Is Seidl's plan optimal for three particles with a Gaussian repulsion?

On a continuous line, the unit cells from x = 0 to 13 have constant densities ρ = A 0.1, B 0.1, C 0.2, D 0.3, E 0.35, F 0.35, G 0.25, H 0.15, J 0.1, K 0.1, L 0.25, M 0.35, P 0.4. Pairs at distance d repel with w = exp(−d²/49). V is the least mean repulsion of any plan, a joint distribution of the 3 positions with density ρ.

Bounds on V are rounded outwards (lower ones down, upper ones up), and percentages come from the printed numbers. Numbers after “at least” are rounded down, and those after “within” up, as is the constant κ.

With ∫xρ = 21.45 and ∫x²ρ = 194.700, the mean d² of a pair is at most (194.700 − 460.103/3) ≈ 41.33, which would need a fixed centre of mass. As w is falling and convex in d², V ≥ 1.290.

The running totals of ρ are 0.1, 0.2, 0.4, 0.7, 1.05, 1.4, 1.65, 1.8, 1.9, 2, 2.25, 2.6, 3. Seidl's plan puts particles where they reach t, t + 1 and t + 2, for t uniform in (0, 1), moving linearly through
t | positions | repulsion, at the unrounded positions
0 | 0, 4.86, 10 | 1.331
0.05 | 0.5, 5, 10.2 | 1.384
0.1 | 1, 5.14, 10.4 | 1.438
0.2 | 2, 5.43, 10.8 | 1.548
0.25 | 2.25, 5.57, 11 | 1.556
0.4 | 3, 6, 11.43 | 1.615
0.6 | 3.67, 6.8, 12 | 1.637
0.65 | 3.83, 7, 12.13 | 1.646
0.7 | 4, 7.33, 12.25 | 1.657
0.8 | 4.29, 8, 12.5 | 1.668
0.9 | 4.57, 9, 12.75 | 1.676
1 | 4.86, 10, 13 | 1.674
Integrating over t gives V ≤ 1.5940663. The plan would be optimal if w were convex in d, but w is concave below d ≈ 4.95. The tangent at d = 7.85 stays under w down to 0, and using it on that stretch makes w convex and gives V ≥ 1.4433847. The two differ because neighbours come within 3.00.

A plan on cell centres becomes a continuous one, with the same distances, when all particles slide together across their cells. This one gives V ≤ 1.5554:
probability | cells | d | repulsion, rounded
0.05 | AGM | 6, 11, 5 | 0.4797 + 0.0846 + 0.6004 = 1.1647
0.05 | AHL | 7, 10, 3 | 0.3679 + 0.1299 + 0.8322 = 1.3300
0.1 | BJL | 7, 9, 2 | 0.3679 + 0.1915 + 0.9216 = 1.4810
0.1 | CHM | 5, 9, 4 | 0.6004 + 0.1915 + 0.7214 = 1.5133
0.1 | CKL | 7, 8, 1 | 0.3679 + 0.2709 + 0.9798 = 1.6186
0.1 | DFM | 2, 8, 6 | 0.9216 + 0.2709 + 0.4797 = 1.6722
0.05 | DGM | 3, 8, 5 | 0.8322 + 0.2709 + 0.6004 = 1.7035
0.15 | DGP | 3, 9, 6 | 0.8322 + 0.1915 + 0.4797 = 1.5034
0.05 | EEM | 0, 7, 7 | 1.0000 + 0.3679 + 0.3679 = 1.7358
0.25 | EFP | 1, 8, 7 | 0.9798 + 0.2709 + 0.3679 = 1.6186

For a lower bound, take any plan and round each coordinate up or down at random, independently and without bias, to a mesh of spacing h. That adds a variance of h²/6 on average, so if w″ ≤ κ the repulsion rises by at most κh²/6 for each pair, or κh²/2 in all. Here w″ peaks at d² = 73.5, and κ = 0.0183 suffices. Whatever the plan, each cell's weight goes equally to its ends, giving node occupations m. So for any potential u on the nodes, the rounded plan costs at least the mesh bound, Σmu + min(repulsion − Σu), minimized over all their configurations. For h = 1, with an optimal u rounded:
x = 0, 1, 2, 3, 4, 5, 6, 7, 8, 9, 10, 11, 12, 13: m = 0.05, 0.1, 0.15, 0.25, 0.325, 0.35, 0.3, 0.2, 0.125, 0.1, 0.175, 0.3, 0.375, 0.2; u = 0, 0.1571, 0.3335, 0.5336, 0.7024, 0.8168, 0.8704, 0.8803, 0.8762, 0.8449, 0.762, 0.6154, 0.4212, 0.23
Rounded down, Σmu is 1.86641 and the minimum is −0.32188, with particles at 3, 6 and 12.

Finer meshes, with upper bounds from sliding plans across cells of side h (the best of which stands for V in gap/V), give
h | nodes | mesh bound | κh²/2, rounded up | V ≥ | V ≤ | gap/V | time
1 | 14 | 1.5445 | 0.0092 | 1.5353 | 1.5554 | 1.3% | 0.01 s
1/2 | 27 | 1.5479 | 0.0023 | 1.5456 | 1.5506 | 0.32% | 0.01 s
1/4 | 53 | 1.54881 | 0.00058 | 1.54823 | 1.54952 | 0.083% | 0.03 s
1/8 | 105 | 1.54905 | 0.00015 | 1.54890 | 1.54924 | 0.022% | 0.1 s
1/16 | 209 | 1.549125 | 0.000036 | 1.549089 | 1.549170 | 0.0052% | 1 s
1/32 | 417 | 1.5491411 | 0.0000090 | 1.5491321 | 1.5491521 | 0.0013% | 6 s

In the finest mesh plan, particles can coincide, and the centre of mass has variance 0.17, against 1.3 in Seidl's. A particle's mean distance to its nearest neighbour, by its cell, is (uncertified)
cell | A | B | C | D | E | F | G | H | J | K | L | M | P
Seidl's plan | 4.50 | 3.79 | 3.21 | 3.11 | 4.21 | 3.54 | 3.08 | 3.43 | 3.91 | 3.37 | 5.29 | 5.36 | 4.32
mesh plan | 6.46 | 6.54 | 6.29 | 2.74 | 0.77 | 1.30 | 3.24 | 3.70 | 2.27 | 0.70 | 2.09 | 4.53 | 7.05

The best of these bounds are 1.5491321 ≤ V ≤ 1.5491521, so Seidl's plan is too high by at least 2.8%. Changing the range in w = exp(−d²/s), and taking the better of the mesh h = 1/16 and the bounds from Seidl's plan:
s | V ≥ | V ≤ | Seidl's plan | which is
4 | 0.06120 | 0.06121 | 0.06121 | optimal, as the tangent at d = 2.25 leaves w unchanged at all its distances
16 | 0.68220 | 0.68237 | 0.68505 | too high by at least 0.39%
121 | 2.2021 | 2.2023 | 2.2555 | too high by at least 2.4%
441 | 2.7390 | 2.7392 | 2.7615 | too high by at least 0.81%